# Aronszajn's intermediate Hamiltonians, which keep a few squares of a positive perturbation: one C–H σ bond and one C–N σ bond of the molecule C₂H₇NS (SMILES NCCS) with its N–C2 bond stretched to 2.45 Å

The molecule C₂H₇NS (SMILES NCCS, with its heavy atoms numbered from the left), with its N–C2 bond stretched from 1.45 to 2.45 Å. Bond lengths in Å: C3–H9 1.09. We keep 4 electrons in 4 localized RHF/6-31G orbitals, and freeze the other 38. Filled in the mean field: 1 = σ(C3–H9), 2 = σ(N–C2). Empty: 3 = σ*(N–C2), 4 = σ*(C3–H9). The exchange integrals (pq|pq) listed below are rounded up, to keep the repulsion positive.

H = Σ h_pq E_pq + ½ Σ (pq|rs) (E_pq E_rs − δ_qr E_ps), where E_pq = a†_p↑ a_q↑ + a†_p↓ a_q↓. It is defined by these rounded integrals, in millihartree, with h_pq = h_qp and (pq|rs) = (qp|rs) = (rs|pq). Any others are zero.
h11 = −1763, h22 = −1227, h33 = −1054, h44 = −876, h12 = 26, h13 = 17, h14 = −48, h23 = 43, h24 = 19, h34 = −50
(11|11) = 679, (11|22) = 185, (11|33) = 223, (11|44) = 631, (22|22) = 475, (22|33) = 453, (22|44) = 185, (33|33) = 502, (33|44) = 220, (44|44) = 635
(12|12) = 4, (13|13) = 10, (14|14) = 157, (23|23) = 169, (24|24) = 4, (34|34) = 5
(11|12) = 15, (11|13) = −50, (11|23) = −52, (11|24) = −24, (11|34) = −19, (22|12) = −7, (22|13) = 23, (22|14) = 24, (22|23) = 57, (22|24) = 20, (22|34) = 12, (33|12) = −14, (33|13) = 27, (33|14) = 31, (33|23) = −19, (33|24) = 15, (33|34) = 4, (44|12) = 15, (44|13) = −45, (44|14) = −17, (44|23) = −48, (44|24) = −24, (44|34) = −18
(12|13) = −4, (12|14) = −9, (12|23) = 14, (12|24) = −1, (12|34) = 1, (13|14) = −3, (13|23) = −4, (13|24) = 3, (13|34) = 3, (14|23) = −7, (14|24) = 10, (14|34) = −18, (23|24) = 12, (23|34) = 15, (24|34) = 1

Proved bounds are rounded outwards, and the gaps between them come from the printed numbers. Means, estimates and other approximate numbers below are rounded one at a time, so a list of them can miss its exact total in the last digit, and one that shows as zero may just be small.

Let E be the lowest energy of 4 electrons in a singlet. The plan is to write H = B + V, where B's spectrum is known and V is positive, and then to keep just enough of V. We use the whole space to decide what to keep. But the proof needs V's action on only a few states, so it also works when there are infinitely many, provided that B has only finitely many levels, and no continuum, below E. Write n1 = E_11, T12 = E_12 + E_21 and so on.

## A trial state

H is small enough to diagonalize numerically, so we use the ground state and its energy to choose a short trial state, allowing up to nine configurations and 30 determinants in all. For an upper bound, mix these configurations, where |2↑↓0⟩ means a†_1↑ a†_1↓ a†_2↑ a†_3↓ acting on the vacuum, and so on:
φ1 = |2200⟩
φ2 = |2020⟩
φ3 = |0202⟩
φ4 = |2↑↓0⟩ − |2↓↑0⟩
φ5 = |20↑↓⟩ − |20↓↑⟩
φ6 = |0022⟩
φ7 = |↑↓02⟩ − |↓↑02⟩
φ8 = |↑↑↓↓⟩ − |↑↓↓↑⟩ − |↓↑↑↓⟩ + |↓↓↑↑⟩
φ9 = |0↑↓2⟩ − |0↓↑2⟩
The determinant |2200⟩ has the energy −2·1763 − 2·1227 + 679 + 475 + 4·185 − 2·4 = −4094. By the Slater–Condon rules, the lower triangle of ⟨φi|H + 4094|φj⟩ is
φ1: 0
φ2: 169, 513
φ3: 157, 0, 1730
φ4: 0, −152, 0, 780
φ5: 24, −162, 0, 20, 2166
φ6: 0, 157, 169, 0, 6, 2241
φ7: −20, 0, 78, 36, 18, −8, 3294
φ8: −26, −12, −12, 0, 120, −26, −204, 3670
φ9: 0, 0, 6, 314, 18, −146, −36, −10, 4238
Take ψ = 200 φ1 − 64 φ2 − 18 φ3 − 11 φ4 − 7 φ5 + 6 φ6 + 2 φ7 + φ8 + φ9. Then ⟨ψ|H + 4094|ψ⟩ = −3118058 and ⟨ψ|ψ⟩ = 44810, so E ≤ −4094 − 3118058/44810 ≤ −4163.5.

## Choosing the solvable part

Taking V to be the whole repulsion would leave a lowest energy of about −6011, which is far too low. So put only the repulsion of the density's fluctuation into V. That is ½ Σ (pq|rs) δE_pq δE_rs, with each δE measured from its mean in φ1, and an exact Cholesky factorization shows that it is a sum of squares. What it leaves of H is
−3048 − 460 n1 − 233 n2 − 45 n3 + 355.5 n4 + 35 T12 − 23.5 T13 + 7.5 T14 + 35.5 T23 + 10 T24 − 61.5 T34
Squaring a_p ± a_q and its adjoint bounds each ±T_pq by n_p + n_q, by 4 − n_p − n_q, and so by 2. Use the first if φ1 has fewer than two electrons in p and q, the second if it has more, and otherwise 2. Putting those squares into V too leaves
B = −3341 − 425 n1 − 198 n2 − 106.5 n3 + 294 n4

From here on, measure energies from −4094, so that the upper bound from ψ is −69.5. With the occupations written in a row, the lowest of B's 20 singlet levels are
−493 for 2200, −401.5 for 2110, −310 for 2020, −174.5 for 1210, −83 for 1120, −1 for 2101, 90.5 for 2011, 144 for 0220
Each square that we keep will have rank one, so adding it to B can lift only one level past a given energy. So a tight bound needs a square for each level of B below E. If no level lies between E and the energy of ψ, that is five squares.

## Keeping one square

Since V = H − B is positive, the Cauchy–Schwarz inequality gives V ≥ V|ψ⟩⟨ψ|V/⟨ψ|V|ψ⟩. More generally, for several states u,
V ≥ Σ V|u_j⟩ (S⁻¹)_jk ⟨u_k|V, with S_jk = ⟨u_j|V|u_k⟩,
because the difference is (1 − R)† V (1 − R), for R = Σ |u_j⟩ (S⁻¹)_jk ⟨u_k|V. Call B plus the right-hand side H′. It acts on each u just as H does, so it is best to start with a good trial state.
For the normalized ψ, V has a mean of about 393, and Vψ has a length of about 419, with 91% of its weight on 2200, 4.3% on 0202 and 2.9% on 2020, leaving out any smaller parts.

The lowest levels of H′ are now about −402.0, −319.6 and −175.0. In its lowest state, the part of V that has been left out has a mean of about 786.6.

## The second square

Let w be the lowest state of H′, normalized, and V′ the part of V that is left out. Adding a state χ to the u raises the energy of w by ⟨χ|V′|w⟩²/⟨χ|V′|χ⟩, but the lowest level can't rise past the present second one. For each new square, we evaluate that formula for every configuration of up to six determinants that the u don't already span. The leading candidates are those in the top three, either by that formula or by their weight in w. Here are the leading candidates out of 20 configurations, with computed values.

|2200⟩: weight 0.007 in w, raises its energy by 15.1, new lowest level −400.5
|2↑↓0⟩ − |2↓↑0⟩: weight 0.993 in w, raises its energy by 785.2, new lowest level −322.1
|2020⟩: weight 0.000 in w, raises its energy by 7.8, new lowest level −401.3
|0↑↓2⟩ − |0↓↑2⟩: weight 0.000 in w, raises its energy by 22.7, new lowest level −389.2

Take χ1 = |2↑↓0⟩ − |2↓↑0⟩. For the normalized χ1, V has a mean of about 792, and Vχ1 has a length of about 818, with 94% of its weight on 2110, 3.7% on 0112 and 1.7% on 2020, leaving out any smaller parts.

The lowest levels of H′ are now about −322.1, −175.4 and −83.5. In its lowest state, the part of V that has been left out has a mean of about 853.7.

## The third square

|2200⟩: weight 0.094 in w, raises its energy by 778.4, new lowest level −175.7
|2020⟩: weight 0.885 in w, raises its energy by 853.2, new lowest level −175.5
|0202⟩: weight 0.000 in w, raises its energy by 1.2, new lowest level −321.3
|0022⟩: weight 0.000 in w, raises its energy by 21.2, new lowest level −310.3

Take χ2 = |2020⟩. For the normalized χ2, V has a mean of about 823, and Vχ2 has a length of about 871, with 89% of its weight on 2020, 3.8% on 2200, 3.3% on 0022 and 1.7% on 2011, leaving out any smaller parts.

The lowest levels of H′ are now about −175.5, −83.8 and −69.6. In its lowest state, the part of V that has been left out has a mean of about 798.8.

## The fourth square

|2200⟩: weight 0.004 in w, raises its energy by 0.6, new lowest level −175.3
|2↑0↓⟩ − |2↓0↑⟩: weight 0.000 in w, raises its energy by 0.1, new lowest level −175.5
|↑2↓0⟩ − |↓2↑0⟩: weight 0.989 in w, raises its energy by 798.8, new lowest level −83.9
|↑20↓⟩ − |↓20↑⟩: weight 0.000 in w, raises its energy by 4.6, new lowest level −174.0
|0220⟩: weight 0.000 in w, raises its energy by 6.4, new lowest level −174.6

Take χ3 = |↑2↓0⟩ − |↓2↑0⟩. For the normalized χ3, V has a mean of about 809, and Vχ3 has a length of about 822, with 97% of its weight on 1210 and 1.7% on 0220, leaving out any smaller parts.

The lowest levels of H′ are now about −83.9, −70.4 and −5.5. In its lowest state, the part of V that has been left out has a mean of about 916.1.

## The fifth square

|2200⟩: weight 0.015 in w, raises its energy by 0.0, new lowest level −83.9
|2↑0↓⟩ − |2↓0↑⟩: weight 0.000 in w, raises its energy by 0.2, new lowest level −83.9
|↑↓20⟩ − |↓↑20⟩: weight 0.974 in w, raises its energy by 915.9, new lowest level −70.7
|↑↓↑↓⟩ − |↑↓↓↑⟩ − |↓↑↑↓⟩ + |↓↑↓↑⟩: weight 0.000 in w, raises its energy by 11.8, new lowest level −80.0
|0↑2↓⟩ − |0↓2↑⟩: weight 0.000 in w, raises its energy by 1.0, new lowest level −83.5

Take χ4 = |↑↓20⟩ − |↓↑20⟩. For the normalized χ4, V has a mean of about 943, and Vχ4 has a length of about 949, with 99% of its weight on 1120, leaving out any smaller parts.

The lowest levels of H′ are now about −70.7, −5.5 and 76.6. In its lowest state, the part of V that has been left out has a mean of about 5.1.
The lowest level is now within about 12% of the upper bound, which is our rule for stopping.

## Proving the bound

Completing squares in two different orders shows that the number of levels of H′ below L is the number of levels of B below L, less the number of negative eigenvalues of the Weinstein–Aronszajn matrix
W_jk = S_jk + ⟨u_j|V (B − L)⁻¹ V|u_k⟩.
Take L = −70.7, which has five levels of B below it. With the states as written, and not normalized, the lower triangle of W is about
ψ: −52663
χ1: 998, −2179
χ2: 1254, 659, −2050
χ3: −20599, 566, 379, −11057
χ4: 54277, −1700, −2700, 6199, −142697
Gaussian elimination in exact arithmetic, on the unrounded matrix, gives pivots of about −52663, −2160, −1805, −2984 and −9313, of which five are negative. So H′ has no level below L, and E ≥ −4094 − 70.7 = −4164.7.

## Result

So −4164.7 ≤ E ≤ −4163.5 is proved for this Hamiltonian. The window is 1.2 millihartree wide, against the 69.5 by which the upper bound lies below the mean-field determinant. Diagonalizing in floating point gives E ≈ −4163.9, which isn't part of the proof.

# The same method for one C–H σ bond and one C–N σ bond of the molecule C₂H₇NS (SMILES NCCS) with its N–C2 bond stretched to 3.60 Å

The molecule C₂H₇NS (SMILES NCCS, with its heavy atoms numbered from the left), with its N–C2 bond stretched from 1.45 to 3.60 Å. Bond lengths in Å: C3–H9 1.09. We keep 4 electrons in 4 localized RHF/6-31G orbitals, and freeze the other 38. Filled in the mean field: 1 = σ(C3–H9), 2 = σ(N–C2). Empty: 3 = σ*(N–C2), 4 = σ*(C3–H9). The exchange integrals (pq|pq) listed below are rounded up, to keep the repulsion positive.

H = Σ h_pq E_pq + ½ Σ (pq|rs) (E_pq E_rs − δ_qr E_ps), where E_pq = a†_p↑ a_q↑ + a†_p↓ a_q↓. It is defined by these rounded integrals, in units of 5 millihartree, with h_pq = h_qp and (pq|rs) = (qp|rs) = (rs|pq). Any others are zero.
h11 = −347, h22 = −194, h33 = −192, h44 = −169, h12 = 5, h13 = 8, h14 = −8, h23 = 16, h24 = 6, h34 = −10
(11|11) = 135, (11|22) = 34, (11|33) = 43, (11|44) = 125, (22|22) = 75, (22|33) = 75, (22|44) = 34, (33|33) = 85, (33|44) = 42, (44|44) = 127
(12|12) = 2, (13|13) = 3, (14|14) = 31, (23|23) = 40, (24|24) = 2, (34|34) = 2
(11|12) = 3, (11|13) = −12, (11|23) = −14, (11|24) = −6, (11|34) = −5, (22|12) = −1, (22|13) = 4, (22|14) = 4, (22|23) = 11, (22|24) = 4, (22|34) = 2, (33|12) = −3, (33|13) = 5, (33|14) = 6, (33|23) = −6, (33|24) = 3, (44|12) = 3, (44|13) = −11, (44|14) = −4, (44|23) = −13, (44|24) = −6, (44|34) = −5
(12|13) = −1, (12|14) = −2, (12|23) = 4, (13|14) = −1, (13|23) = −1, (13|24) = 1, (13|34) = 1, (14|23) = −2, (14|24) = 2, (14|34) = −4, (23|24) = 3, (23|34) = 4

Let E be the lowest energy of 4 electrons in a singlet.

## A trial state

H is small enough to diagonalize numerically, so we use the ground state and its energy to choose a short trial state, allowing up to nine configurations and 30 determinants in all. For an upper bound, mix these configurations, where |2↑↓0⟩ means a†_1↑ a†_1↓ a†_2↑ a†_3↓ acting on the vacuum, and so on:
φ1 = |2200⟩
φ2 = |2020⟩
φ3 = |0202⟩
φ4 = |2↑↓0⟩ − |2↓↑0⟩
φ5 = |20↑↓⟩ − |20↓↑⟩
φ6 = |0022⟩
φ7 = |↑2↓0⟩ − |↓2↑0⟩
φ8 = |0↑↓2⟩ − |0↓↑2⟩
φ9 = |↑↓02⟩ − |↓↑02⟩
The determinant |2200⟩ has the energy −2·347 − 2·194 + 135 + 75 + 4·34 − 2·2 = −740. By the Slater–Condon rules, the lower triangle of ⟨φi|H + 740|φj⟩ is
φ1: 0
φ2: 40, 48
φ3: 31, 0, 348
φ4: 0, −34, 0, 118
φ5: 6, −38, 0, 6, 332
φ6: 0, 31, 40, 0, 2, 394
φ7: 0, −8, −8, −12, 0, 0, 220
φ8: 0, 0, 2, 62, 4, −32, −4, 812
φ9: −4, 0, 16, 8, 4, −2, 0, −4, 618
Take ψ = 100 φ1 − 64 φ2 − 9 φ3 − 13 φ4 − 8 φ5 + 6 φ6 − 3 φ7 + φ8 + φ9. Then ⟨ψ|H + 740|ψ⟩ = −424284 and ⟨ψ|ψ⟩ = 14701, so E ≤ −740 − 424284/14701 ≤ −768.86.

## Choosing the solvable part

Taking V to be the whole repulsion would leave a lowest energy of about −1120, which is far too low. So put only the repulsion of the density's fluctuation into V. That is ½ Σ (pq|rs) δE_pq δE_rs, with each δE measured from its mean in φ1, and an exact Cholesky factorization shows that it is a sum of squares. What it leaves of H is
−556 − 94.5 n1 − 35.5 n2 − 21 n3 + 68 n4 + 7.5 T12 − 4.5 T13 + 1.5 T14 + 8 T23 + 2 T24 − 14.5 T34
Squaring a_p ± a_q and its adjoint bounds each ±T_pq by n_p + n_q, by 4 − n_p − n_q, and so by 2. Use the first if φ1 has fewer than two electrons in p and q, the second if it has more, and otherwise 2. Putting those squares into V too leaves
B = −618 − 87 n1 − 28 n2 − 35.5 n3 + 53.5 n4

From here on, measure energies from −740, so that the upper bound from ψ is −28.86. With the occupations written in a row, the lowest of B's 20 singlet levels are
−123 for 2020, −115.5 for 2110, −108 for 2200, −64 for 1120, −56.5 for 1210, −34 for 2011, −26.5 for 2101, −5 for 0220, 17.5 for 1021
Each square that we keep will have rank one, so adding it to B can lift only one level past a given energy. So a tight bound needs a square for each level of B below E. If no level lies between E and the energy of ψ, that is six squares.

## Keeping one square

For the normalized ψ, V has a mean of about 80.5, and Vψ has a length of about 85.1, with 59% of its weight on 2200, 34% on 2020, 3.1% on 0202 and 2.5% on 2110, leaving out any smaller parts.

The lowest levels of H′ are now about −118.53, −115.03 and −64.01. In its lowest state, the part of V that has been left out has a mean of about 201.08.

## The second square

Here are the leading candidates out of 20 configurations, with computed values.

|2200⟩: weight 0.213 in w, raises its energy by 139.68, new lowest level −115.72
|2↑↓0⟩ − |2↓↑0⟩: weight 0.109 in w, raises its energy by 35.75, new lowest level −117.84
|2020⟩: weight 0.678 in w, raises its energy by 189.91, new lowest level −115.10

Take χ1 = |2020⟩. For the normalized χ1, V has a mean of about 171.0, and Vχ1 has a length of about 182.4, with 88% of its weight on 2020, 4.8% on 2200, 2.9% on 0022 and 2.2% on 2011, leaving out any smaller parts.

The lowest levels of H′ are now about −115.10, −64.06 and −56.72. In its lowest state, the part of V that has been left out has a mean of about 168.39.

## The third square

|2200⟩: weight 0.056 in w, raises its energy by 96.70, new lowest level −76.08
|2↑↓0⟩ − |2↓↑0⟩: weight 0.937 in w, raises its energy by 168.15, new lowest level −64.11
|20↑↓⟩ − |20↓↑⟩: weight 0.000 in w, raises its energy by 0.01, new lowest level −115.09
|0↑↓2⟩ − |0↓↑2⟩: weight 0.000 in w, raises its energy by 3.71, new lowest level −113.12

Take χ2 = |2↑↓0⟩ − |2↓↑0⟩. For the normalized χ2, V has a mean of about 174.5, and Vχ2 has a length of about 179.8, with 94% of its weight on 2110, 3.0% on 0112 and 1.8% on 2020, leaving out any smaller parts.

The lowest levels of H′ are now about −64.11, −56.98 and −38.48. In its lowest state, the part of V that has been left out has a mean of about 192.52.

## The fourth square

|20↑↓⟩ − |20↓↑⟩: weight 0.000 in w, raises its energy by 0.04, new lowest level −64.11
|↑2↓0⟩ − |↓2↑0⟩: weight 0.000 in w, raises its energy by 0.89, new lowest level −64.07
|↑↓20⟩ − |↓↑20⟩: weight 0.996 in w, raises its energy by 192.41, new lowest level −56.98
|↑↓↑↓⟩ − |↑↓↓↑⟩ − |↓↑↑↓⟩ + |↓↑↓↑⟩: weight 0.000 in w, raises its energy by 2.94, new lowest level −63.15

Take χ3 = |↑↓20⟩ − |↓↑20⟩. For the normalized χ3, V has a mean of about 193.0, and Vχ3 has a length of about 194.6, with 98% of its weight on 1120, leaving out any smaller parts.

The lowest levels of H′ are now about −56.98, −38.50 and −29.93. In its lowest state, the part of V that has been left out has a mean of about 163.78.

## The fifth square

|2200⟩: weight 0.012 in w, raises its energy by 13.07, new lowest level −55.22
|20↑↓⟩ − |20↓↑⟩: weight 0.002 in w, raises its energy by 0.41, new lowest level −56.95
|↑2↓0⟩ − |↓2↑0⟩: weight 0.980 in w, raises its energy by 163.19, new lowest level −38.62
|0220⟩: weight 0.000 in w, raises its energy by 1.52, new lowest level −56.79

Take χ4 = |↑2↓0⟩ − |↓2↑0⟩. For the normalized χ4, V has a mean of about 166.5, and Vχ4 has a length of about 170.1, with 96% of its weight on 1210 and 2.0% on 0220, leaving out any smaller parts.

The lowest levels of H′ are now about −38.62, −29.94 and −27.09. In its lowest state, the part of V that has been left out has a mean of about 186.22.

## The sixth square

|2200⟩: weight 0.104 in w, raises its energy by 111.62, new lowest level −29.97
|2↑0↓⟩ − |2↓0↑⟩: weight 0.002 in w, raises its energy by 5.47, new lowest level −38.28
|20↑↓⟩ − |20↓↑⟩: weight 0.869 in w, raises its energy by 185.31, new lowest level −29.97

Take χ5 = |20↑↓⟩ − |20↓↑⟩. For the normalized χ5, V has a mean of about 200.0, and Vχ5 has a length of about 206.6, with 94% of its weight on 2011, 2.7% on 2002 and 1.7% on 2020, leaving out any smaller parts.

The lowest levels of H′ are now about −29.97, −27.20 and −6.90. In its lowest state, the part of V that has been left out has a mean of about 24.77.
The lowest level is now within about 12% of the upper bound, which is our rule for stopping.

## Proving the bound

Take L = −29.97, which has six levels of B below it. With the states as written, and not normalized, the lower triangle of W is about
ψ: −4257.7
χ1: −523.28, −335.95
χ2: −577.44, 90.692, −258.06
χ3: 758.86, −54.558, −28.910, −1792.8
χ4: 775.39, 62.818, 75.877, 203.71, −1700.8
χ5: 6156.2, 1860.8, −124.02, 118.43, −33.443, −19102
Gaussian elimination in exact arithmetic, on the unrounded matrix, gives pivots of about −4258, −272, −84, −999, −1289 and −67, of which six are negative. So H′ has no level below L, and E ≥ −740 − 29.97 = −769.97.

## Result

So −769.97 ≤ E ≤ −768.86 is proved for this Hamiltonian. The window is 1.11 wide (about 5.5 millihartree), against the 28.86 by which the upper bound lies below the mean-field determinant. Diagonalizing in floating point gives E ≈ −769.06, which isn't part of the proof.